Slowest relaxation of a stirred mixture of 4 species

N particles react by
2A ⇌ 2B, k = 1 forward, 1 back
A + B ⇌ B + D, k = 1 forward, 3 back
A + B ⇌ C + D, k = 1 forward, 9 back
A + C ⇌ A + D, k = 1 forward, 1 back
A + C ⇌ 2B, k = 6 forward, 2 back
2B ⇌ 2C, k = 2 forward, 18 back
2B ⇌ 2D, k = 2 forward, 18 back
at rates k·nn′/N, or k·n(n − 1)/N for like reactants. Bound the master equation's least nonzero decay rate Δ, over all compositions, as N → ∞.

All bounds are rounded outwards (lower ones down, upper ones up). The percentage width comes from the printed bounds.

Write dp/dt = −Hp/N. Detailed balance holds at A:B:C:D = 3:3:1:1, so H is similar to a sum of positive terms hᵢⱼ, one for each pair of particles. Two particles: H = [[2,0,0,−2,0,0], [0,7,−1,−4,0,0], [0,−1,1,0,0,0], [−2,−6,0,14,−36,−36], [0,0,0,−4,36,0], [0,0,0,−4,0,36]] on AA,AC,AD,BB,CC,DD; H = [[2,−3,−9], [−1,3,0], [−1,0,9]] on AB,BD,CD; and H = 0 on any other pair. So a pair term has norm at most 45.39.

Upper bounds. The fractions obey a′ = −2a² − 2ab − 6ac + 4b² + 3bd + 9cd, b′ = 2a² − ab + 12ac − 14b² + 36c² + 9cd + 36d², c′ = ab − 7ac + ad + 6b² − 36c² − 9cd, d′ = 2ab + ac − ad + 4b² − 3bd − 9cd − 36d². Near an equilibrium, linear observables are eigenfunctions up to an error of order 1/√N, so each nonzero eigenvalue x of the linearized dynamics is at least Δ. Its matrix is minus the Jacobian. For example, by composition A:B:C:D,
3:3:1:1 has [[24,−21,9,−18], [−21,87,−117,−81], [3,−39,102,6], [−6,−27,6,93]]/8, x(64x³ − 2448x² + 25857x − 70875) = 0, so Δ ≤ 4.284.

Lower bounds. H² sums products of pair terms that coincide (≥ 0), share one particle (T) or are disjoint (R ≥ 0). If T + tR ≥ κH for n particles and some fixed t, averaging over the n-subsets of N particles gives T + tR(n − 3)/(N − 3) ≥ κH(N − 2)/(n − 2). For large N the left side is at most H², so Δ ≥ κ/(n − 2).

Lower bounds on Δ as n grows. Knabe's version uses only the n-particle gap ε and the pair term's norm, and the other columns are κ/(n − 2):
n | largest matrix | gap ε of H ≥ | Knabe (ε − 45.39)/(n − 2) | t = 0 | t = 1 | t = 100 | seconds
3 | 20 | 1.343 | none | fails (≈ −15) | fails (≈ −15) | fails (≈ −15) | 0.02
4 | 35 | 3.881 | none | fails (≈ −6.4) | fails (≈ −5.0) | 2.85 | 0.03
5 | 56 | 7.49 | none | fails (≈ −3.9) | fails (≈ −2.0) | 4.194 | 0.03
7 | 120 | 17.82 | none | fails (≈ −1.7) | 1.00 | 4.248 | 0.06
10 | 286 | 36.55 | none | fails (≈ −0.39) | 3.18 | 4.264 | 0.3

So 4.264 ≤ Δ ≤ 4.284, a width of 0.47% of the upper bound. A worst state (uncertified) at n = 10, t = 100 has mean composition 40:36:13:11%, against 37.5:37.5:12.5:12.5% for the best equilibrium above.